Bounds on two electrons on six charges 3/2 (centred pentagon, R = 1.5 bohr) carried over from other molecules

Two electrons move in the continuum around fixed point charges: X(2), X(3), X(4), X(5) and X(6) go round a regular pentagon, at a distance R from X(1) at its centre, where R = 1.5. In atomic units Ĥ = h₁ + h₂ + 1/r₁₂, with h = −∇²/2 − (3/2)/r_X(1) − (3/2)/r_X(2) − (3/2)/r_X(3) − (3/2)/r_X(4) − (3/2)/r_X(5) − (3/2)/r_X(6). Energies omit the Coulomb energy among the centres, 5·(9/4)/1.5 + 5·(9/4)/1.7633 + 5·(9/4)/2.8532 ≈ 17.823. The point group is D5h, with X(1) at (0, 0, 0) and X(2) at (1.50, 0, 0) and the others placed by symmetry. How well do certified results for other charges and sizes bound the energy E of its lowest singlet and triplet, with no new integral?

Bounds are rounded outwards (lower ones down, upper ones up), with L/κ and its weighted sum rounded down and the cost of missing charge up. Percentages come from the printed numbers.

Let another molecule have the certified lower bound L, and fit on some of these centres when enlarged κ times. Scaling gives κT − ΣZ/r + 1/r₁₂ ≥ L/κ with its charges Z, where T is the kinetic energy. Averaging over equivalent placings shares those charges out. From a library of solved molecules of comparable charge and size, a linear program picks some, with weights w that use no more repulsion than Ĥ has (Σw ≤ 1), and leave a share t = 1 − Σwκ ≥ 0 of T. If charges totalling z are missing once w is rounded down, they and tT are bounded like a hydrogenic atom, which costs z²/t for singlets and 5z²/(8t) for triplets. Then E is at least Σ wL/κ less that cost. Each row names a molecule, its charges and the centres that it is put on, and κ is the first two centres' distance here over that in the molecule (rounded up if irrational).

singlets of diatomics | L | κ | Z at X(1) | Z at X(2) | L/κ | w
Li₂⁴⁺ (3, 3) on X(2), X(3) | −10.670 | 1.763356/3 ≈ 0.58779 | 0 | 1.2 | −18.153 | 0.506
C₂¹⁰⁺ (6, 6) on X(1), X(2) | −44.857 | 1.5/1.25 = 1.2 | 6 | 1.2 | −37.381 | 0.25
N₂¹²⁺ (7, 7) on X(2), X(4) | −57.682 | 2.85317/1.5 ≈ 1.90212 | 0 | 2.8 | −30.326 | 0.211
weighted sum |  | 0.99876906 | 1.5 | 1.498 | −24.9295 | 0.967

With z = 5·0.002 and t = 0.00123094, E ≥ −24.9295 − 0.0813 = −25.0108.

singlets of up to five centres | L | κ | Z at X(1) | Z at X(2) | L/κ | w
Be₂⁶⁺ (4, 4) on X(2), X(3) | −18.805 | 1.763356/2.5 ≈ 0.70535 | 0 | 1.6 | −26.661 | 0.045
N₂¹²⁺ (7, 7) on X(1), X(2) | −57.682 | 1.5/1.5 = 1 | 7 | 1.4 | −57.682 | 0.214
H₅³⁺ (1, 1, 1, 1, 1) on X(2), X(3), X(4), X(5), X(6) | −3.217 | 1.763356/3 ≈ 0.58779 | 0 | 1 | −5.474 | 0.353
He₅⁸⁺ (2, 2, 2, 2, 2) on X(2), X(3), X(4), X(5), X(6) | −15.520 | 1.763356/1.25 ≈ 1.41069 | 0 | 2 | −11.002 | 0.387
weighted sum |  | 0.99916765 | 1.498 | 1.4986 | −19.7338 | 0.999

With z = 0.002 + 5·0.0014 and t = 0.00083235, E ≥ −19.7338 − 0.0974 = −19.8312.

singlets of up to six centres | L | κ | Z at X(1) | Z at X(2) | L/κ | w
H₆⁴⁺ (1, 1, 1, 1, 1, 1) on X(1), X(2), X(3), X(4), X(5), X(6) | −7.682 | 1.5/1.25 = 1.2 | 1 | 1 | −6.402 | 1/18
H₆⁴⁺ (1, 1, 1, 1, 1, 1) on X(1), X(2), X(3), X(4), X(5), X(6) | −5.366 | 1.5/2 = 0.75 | 1 | 1 | −7.155 | 4/9
He₆¹⁰⁺ (2, 2, 2, 2, 2, 2) on X(1), X(2), X(3), X(4), X(5), X(6) | −18.981 | 1.5/1.25 = 1.2 | 2 | 2 | −15.818 | 0.5
weighted sum |  | 1 | 1.5 | 1.5 | −11.4447 | 1

No charge is missing, so E ≥ −11.4447. From above, the library's best singlet trial function for this shape, that of He₆¹⁰⁺ (2, 2, 2, 2, 2, 2) on X(1), X(2), X(3), X(4), X(5), X(6), with κ = 1.2, has T ≤ 3.990, 1/r₁₂ ≤ 1.064 and Σ1/r ≥ 3.587 at X(1) and 1.685 at X(2)/X(3)/X(4)/X(5)/X(6), so E ≤ 3.990/1.2² + (1.064 − 1.5·3.587 − 7.5·1.685)/1.2 ≤ −11.357.

triplets of diatomics | L | κ | Z at X(1) | Z at X(2) | L/κ | w
Li₂⁴⁺ (3, 3) on X(2), X(3) | −10.670 | 1.763356/3 ≈ 0.58779 | 0 | 1.2 | −18.153 | 0.526
BeLi⁵⁺ (4, 3) on X(1), X(2) | −15.518 | 1.5/2 = 0.75 | 4 | 0.6 | −20.691 | 0.051
C₂¹⁰⁺ (6, 6) on X(1), X(2) | −44.837 | 1.5/1.25 = 1.2 | 6 | 1.2 | −37.365 | 0.215
N₂¹²⁺ (7, 7) on X(2), X(4) | −57.681 | 2.85317/1.5 ≈ 1.90212 | 0 | 2.8 | −30.325 | 0.206
weighted sum |  | 0.99726426 | 1.494 | 1.4966 | −24.8842 | 0.998

With z = 0.006 + 5·0.0034 and t = 0.00273574, E ≥ −24.8842 − 0.1209 = −25.0051.

triplets of up to five centres | L | κ | Z at X(1) | Z at X(2) | L/κ | w
C₂¹⁰⁺ (6, 6) on X(2), X(3) | −43.352 | 1.763356/1.5 ≈ 1.17558 | 0 | 2.4 | −36.878 | 0.03
N₂¹²⁺ (7, 7) on X(1), X(2) | −57.681 | 1.5/1.5 = 1 | 7 | 1.4 | −57.681 | 0.214
H₅³⁺ (1, 1, 1, 1, 1) on X(2), X(3), X(4), X(5), X(6) | −3.121 | 1.763356/3 ≈ 0.58779 | 0 | 1 | −5.310 | 0.383
He₅⁸⁺ (2, 2, 2, 2, 2) on X(2), X(3), X(4), X(5), X(6) | −14.732 | 1.763356/1.25 ≈ 1.41069 | 0 | 2 | −10.444 | 0.372
weighted sum |  | 0.99916765 | 1.498 | 1.4986 | −19.3690 | 0.999

With z = 0.002 + 5·0.0014 and t = 0.00083235, E ≥ −19.3690 − 0.0609 = −19.4299.

triplets of up to six centres | L | κ | Z at X(1) | Z at X(2) | L/κ | w
H₆⁴⁺ (1, 1, 1, 1, 1, 1) on X(1), X(2), X(3), X(4), X(5), X(6) | −6.847 | 1.5/1.25 = 1.2 | 1 | 1 | −5.706 | 1/18
H₆⁴⁺ (1, 1, 1, 1, 1, 1) on X(1), X(2), X(3), X(4), X(5), X(6) | −4.983 | 1.5/2 = 0.75 | 1 | 1 | −6.644 | 4/9
He₆¹⁰⁺ (2, 2, 2, 2, 2, 2) on X(1), X(2), X(3), X(4), X(5), X(6) | −17.649 | 1.5/1.25 = 1.2 | 2 | 2 | −14.708 | 0.5
weighted sum |  | 1 | 1.5 | 1.5 | −10.6239 | 1

No charge is missing, so E ≥ −10.6239. From above, the library's best triplet trial function for this shape, that of He₆¹⁰⁺ (2, 2, 2, 2, 2, 2) on X(1), X(2), X(3), X(4), X(5), X(6), with κ = 1.2, has T ≤ 4.775, 1/r₁₂ ≤ 0.695 and Σ1/r ≥ 2.819 at X(1) and 1.747 at X(2)/X(3)/X(4)/X(5)/X(6), so E ≤ 4.775/1.2² + (0.695 − 1.5·2.819 − 7.5·1.747)/1.2 ≤ −10.547.

Solving this system directly shows the losses. In brackets is each bound's distance from the direct upper bound, relative to the ionization energy (the ion's ground energy, from a separate trial function, less this level's upper bound: −6.148 + 11.392 = 5.244 for ¹A₁′, −6.148 + 10.575 = 4.427 for ³E₁′):

spin | direct enclosure | direct, without electron repulsion | carried lower bounds | carried upper bound
singlet | [−11.392790, −11.392466] | −12.296 (17%) | −25.0108 (260%), −19.8312 (161%), −11.4447 (1.0%) | −11.357 (0.68%)
triplet | [−10.576084, −10.575966] | −11.149 (13%) | −25.0051 (326%), −19.4299 (200%), −10.6239 (1.1%) | −10.547 (0.65%)

The carried bounds alone put the triplet at least 0.7331 above the singlet.